Counting the levels of ClH¹⁷⁺ under −7.03125 at R = 0.8

An electron in ℝ³ has H = −½Δ − 17/r_A − 1/r_B in atomic units, with A and B fixed 0.8 apart. How many states, not counting spin, lie below E = −7.03125?

Intervals for energies are rounded outwards (lower ends down, upper ends up). The percentage comes from the printed numbers.

The united atom, of charge 18, has n < 24/5 there, or 1 + 4 + 9 + 16 = 30 states. The classical phase space holds 36.2. None of this is a proof.

With ξ = (r_A+r_B)/0.8, η = (r_B−r_A)/0.8 and axial angular momentum ±m, 2r_Ar_B(H + 7.03125) splits into
X = −∂(ξ²−1)∂ + m²/(ξ²−1) + 2.25(ξ²−1) − 14.4ξ and Y = −∂(1−η²)∂ + m²/(1−η²) + 2.25(1−η²) − 12.8η.
Its positive prefactor keeps the number of negative directions, so each pair of eigenvalues with αᵢ + βⱼ < 0 is one level under −7.03125, whose united-atom name has l = j+m and n = i+l+1. On Laguerre and Legendre series X and Y are diagonal plus squares. Dropping all squares gives αᵢ ≥ 3(2i+m+1) − m²/4 − 32.64 and βⱼ ≥ l(l+1) − 12.8. Keeping the squares among the first N and L coefficients raises these floors, and setting the other coefficients to zero gives ceilings. That brackets the number of levels at each m:
N | L | m=0 | m=1 | m=2 | m=3 | m≥4 | states | time
0 | 0 | 0–36 | 0–24 | 0–16 | 0–8 | 0–5 | 0–142 | 1 ms
2 | 3 | 5–28 | 5–17 | 3–9 | 1–3 | 0 | 23–86 | 10 ms
3 | 5 | 9–19 | 6–10 | 3–4 | 1 | 0 | 29–49 | 10 ms
4 | 7 | 10–14 | 6–7 | 3 | 1 | 0 | 30–36 | 20 ms
5 | 9 | 10–12 | 6 | 3 | 1 | 0 | 30–32 | 20 ms
6 | 12 | 10–11 | 6 | 3 | 1 | 0 | 30–31 | 20 ms
8 | 16 | 10 | 6 | 3 | 1 | 0 | 30 | 30 ms

Here are the eigenvalues, each certified to a unit in its last place, and the last β with which each α has a negative sum. All of them grow with m, so the first empty m ends the list.
m = 0: α = −20.9, −14.5, −8.3, 0.4, 11.2, …; β = −7.6, 2.2, 9.6, 15.0, 22.2, …. −20.9 pairs up to 15.0 (1sσ to 4fσ); −14.5 pairs up to 9.6 (2sσ to 4dσ); −8.3 pairs up to 2.2 (3sσ, 4pσ); 0.4 pairs up to −7.6 (4sσ).
m = 1: α = −20.6, −13.0, −4.9, 5.1, …; β = −1.9, 7.0, 14.3, 22.1, …. −20.6 pairs up to 14.3 (2pπ to 4fπ); −13.0 pairs up to 7.0 (3pπ, 4dπ); −4.9 pairs up to −1.9 (4pπ).
m = 2: α = −20.0, −11.2, −1.6, …; β = 4.4, 13.2, 21.7, …. −20.0 pairs up to 13.2 (3dδ, 4fδ); −11.2 pairs up to 4.4 (4dδ).
m = 3: α = −19.1, −9.2, …; β = 11.7, 21.2, …. −19.1 pairs up to 11.7 (4fφ).
m = 4: α = −18.0, …; β = 20.5, …. No sum is negative.
That makes exactly 10 + 2×(6 + 3 + 1) = 30 states.

The last level in is 4sσ, in [−9.58, −9.57], and the first out is 5fσ, in [−6.74, −6.73]. Phase space was 21% too high.

At R = 3.2, X's last terms become 36(ξ²−1) − 57.6ξ, and Y's 36(1−η²) − 51.2η.
m = 0: α = −50.2, −31.6, −8.3, 18.6, 48.5, …; β = −36.3, −7.9, 17.3, 38.3, 52.7, …. −50.2 pairs up to 38.3 (1sσ to 4fσ); −31.6 pairs up to 17.3 (2sσ to 4dσ); −8.3 pairs up to −7.9 (3sσ, 4pσ); 18.6 pairs up to −36.3 (4sσ).
m = 1: α = −42.2, −21.0, 4.2, 32.7, …; β = −21.2, 5.7, 28.9, 47.5, …. −42.2 pairs up to 28.9 (2pπ to 4fπ); −21.0 pairs up to 5.7 (3pπ, 4dπ); 4.2 pairs up to −21.2 (4pπ).
m = 2: α = −33.9, −10.4, 16.6, …; β = −5.9, 19.4, 40.8, …. −33.9 pairs up to 19.4 (3dδ, 4fδ); −10.4 pairs up to −5.9 (4dδ).
m = 3: α = −25.3, 0.3, …; β = 9.7, 33.4, …. −25.3 pairs up to 9.7 (4fφ).
m = 4: α = −16.5, …; β = 25.7, …. No sum is negative.
That makes exactly 10 + 2×(6 + 3 + 1) = 30 states.